One electron in LiH₃⁵⁺, with neighbouring nuclei 0.5 bohr apart

Nuclei of charges 3, 1, 1 and 1 are fixed with the last three 0.5 bohr from the first, in a plane at 120°. In atomic units and in the continuum, an electron has h = −∇²/2 − Σ Zₖ/rₖ. Bound its lowest level E.

Final and intermediate bounds are rounded outwards (lower ones down, upper ones up), with their coefficients and those of P rounded in the safe direction and distances between nuclei down. Gaps come from the printed bounds.

1. The united atom. With kinetic shares 1/2, 1/6, 1/6, 1/6, h is an average of atoms of charge 6, so E ≥ −6²/2 = −18.

2. One function on each nucleus. With K = (κ² − ∇²)/2, each 1/rₖ is K/κ on e^(−κrₖ) and at most K/(2κ) on its K-orthogonal complement (Coulomb Sturmians). In K's inner product their normalized overlap is S = (1 + κd)e^(−κd) at distance d. So h's nth level is at least −κ²/2 if Σ Zₖ + λₙ ≤ 2κ, where λₙ is the nth largest eigenvalue of SₖₗZₗ.
At κ = 4.71, S is at most 0.3184 (d = 0.5) and 0.0860 (d = 0.5√3), and λ₁ is at most the largest row sum with the weights 1, 0.43, 0.43, 0.43:
nucleus 1: 3 + 1.29·0.3184 ≤ 3.411
nuclei 2, 3 and 4: 1 + (3·0.3184 + 0.86·0.0860)/0.43 ≤ 3.394
As 6 + 3.411 ≤ 2·4.71, E ≥ −4.71²/2 ≥ −11.093.

3. Sharing between pairs of nuclei. Take a charge 1 from each end of 1–2, 1–3, 1–4, and share the kinetic energy in proportion to charge. That makes h an average of diatomics h′ with charges 3 and 3. Let R be a diatomic's length, and r₁ and r₂ the distances to its ends. Put ξ = (r₁ + r₂)/R, η = (r₂ − r₁)/R, x = η² and ψ = (ξ + c)^σ·e^(−pξ)P(x), with σ = 6R/(2p) − 1. Then h′ψ/ψ + 2p²/R² = (GP/P − f)/(2r₁r₂), where y = 1/(ξ + c),
f = σ[2pc + σ + 1 − 2(p(c² − 1) + cσ)y + (σ − 1)(c² − 1)y²] and GP = (1 − x)(p²P − 2P′ − 4xP″) + 4xP′.
By Barta's inequality, P > 0 and GP ≥ P·max f prove that h′ is at least −2p²/R². P comes from the power series, and a polynomial is nonnegative on [0, 1] if its coefficients' running sums are.
R = 0.5, p = 1.19: σ = 3/2.38 − 1 ≈ 0.26050, and c = 0.9 gives f ≤ 0.887 − 0.004y + 0.037y² ≤ 0.896 for 0 < y ≤ 1/1.9. P = 1 + 0.26x + 0.02x² has GP − 0.896P = 0.0001 + 0.039126x + 0.042216x² − 0.028322x³, with running sums 0.0001, 0.039226, 0.081442, 0.05312. So h′ ≥ −2·1.19²/0.5² ≥ −11.329.
Hence E ≥ −11.329.

4. A trial state. Put (2 + s)e^(−s) at nucleus 1, with s = 4.6r. Its kinetic energy is (7/26)·4.6², and its potential is 4.6·v(s), with v = 1/s − (1/s + 33/26 + 7s/13 + s²/13)e^(−2s).
Charge 3 at the centre: v = 19/26.
Charge 3 at distance 0.5: s = 2.3 and v ≥ 0.40111.
So E ≤ (7/26)·4.6² − 4.6·(3·(19/26) + 3·0.40111) ≤ −9.923.

Result: −11.093 ≤ E ≤ −9.923. Relative to the trial state's total binding, 9.923, the gaps are 81.4% (united atom), 11.8% (Sturmians) and 14.2% (pairs of nuclei). A Gaussian basis gives −9.982 (uncertified), 1.111 above the lower bound and 0.059 below the upper. The nuclei repel by 9/0.5 + 3/(0.5√3) ≥ 21.464, so the total is at least 10.371, above the −9/2 of separated nuclei.

Second case. Nuclei of charges 3, 1, 1 and 1 are fixed with the last three 1.65 bohr from the first, in a plane at 120°.

1. The united atom. As in the last case.

2. One function on each nucleus.
At κ = 4.51, S is at most 0.0050 (d = 1.65) and 0.0001 (d = 1.65√3), and λ₁ is at most the largest row sum with the weights 1, 0.01, 0.01, 0.01:
nucleus 1: 3 + 0.03·0.0050 ≤ 3.001
nuclei 2, 3 and 4: 1 + (3·0.0050 + 0.02·0.0001)/0.01 ≤ 2.501
As 6 + 3.001 ≤ 2·4.51, E ≥ −4.51²/2 ≥ −10.171.

3. A ball around each nucleus. For any vector field F, −∇² ≥ div F − F². Take F outward, of size Z(1 − x²) with x = r/a, in disjoint balls of radius a, and zero outside. In a ball that leaves the potential −W, with W ≤ Z²(1 − x²)²/2 + 2Zx/a + Σ Zₖ/(dₖ − ax), summed over the other nuclei at distances dₖ. That sum is convex, so it lies below its chord. The resulting quartic is convex for x ≥ 0.6, and below that x² − x⁴/2 ≥ 0.82x². Outside the balls the attraction is harmonic, so it peaks on a surface, where it's below W. Hence E ≥ −max W.
Nucleus 1, a = 0.99: the chord runs from 3/1.65 ≤ 1.819 to 3/0.66 ≤ 4.546, so
W ≤ 6.319 + 8.788x − 9x² + 9x⁴/2 ≤ max(6.319 + 8.788²/(4·7.38), 10.607) = 10.607.
Nuclei 2, 3 and 4, a = 0.66: the chord runs from 3/1.65 + 2/2.857 ≤ 2.519 to 3/0.99 + 2/2.197 ≤ 3.941, so
W ≤ 3.019 + 4.453x − x² + x⁴/2 ≤ max(3.019 + 0.6·4.453 − 0.36·0.82, 6.972) = 6.972.
So E ≥ −10.607.

4. A trial state. Put e^(−s) at nucleus 1, with s = 3r. Its kinetic energy is (1/2)·3², and its potential is 3·v(s), with v = 1/s − (1/s + 1)e^(−2s).
Charge 3 at the centre: v = 1.
Charge 3 at distance 1.65: s = 4.95 and v ≥ 0.20195.
So E ≤ (1/2)·3² − 3·(3 + 3·0.20195) ≤ −6.317.

Result: −10.171 ≤ E ≤ −6.317. Relative to the trial state's total binding, 6.317, the gaps are 185% (united atom), 61.0% (Sturmians) and 67.9% (balls). The nuclei repel by 9/1.65 + 3/(1.65√3) ≥ 6.504, so the total is at least −3.667, above the −9/2 of separated nuclei.

Third case. Nuclei of charges 3, 1, 1 and 1 are fixed with the last three 3 bohr from the first, in a plane at 120°.

1. The united atom. As in the last case.

2. A ball around each nucleus.
Nucleus 1, a = 1.8: the chord runs from 3/3 = 1 to 3/1.2 = 2.5, so
W ≤ 5.5 + 4.834x − 9x² + 9x⁴/2 ≤ max(5.5 + 4.834²/(4·7.38), 5.834) ≤ 6.292.
Nuclei 2, 3 and 4, a = 1.2: the chord runs from 3/3 + 2/5.196 ≤ 1.385 to 3/1.8 + 2/3.996 ≤ 2.168, so
W ≤ 1.885 + 2.450x − x² + x⁴/2 ≤ max(1.885 + 0.6·2.450 − 0.36·0.82, 3.835) = 3.835.
So E ≥ −6.292.

3. A trial state. Put e^(−s) at nucleus 1, with s = 3r. Its kinetic energy is (1/2)·3², and its potential is 3·v(s), with v = 1/s − (1/s + 1)e^(−2s).
Charge 3 at the centre: v = 1.
Charge 3 at distance 3: s = 9 and v ≥ 0.11111.
So E ≤ (1/2)·3² − 3·(3 + 3·0.11111) ≤ −5.499.

Result: −6.292 ≤ E ≤ −5.499. Relative to the trial state's total binding, 5.499, the gaps are 227% (united atom) and 14.4% (balls). The nuclei repel by 9/3 + 3/(3√3) ≥ 3.577, so the total is at least −2.715, above the −9/2 of separated nuclei.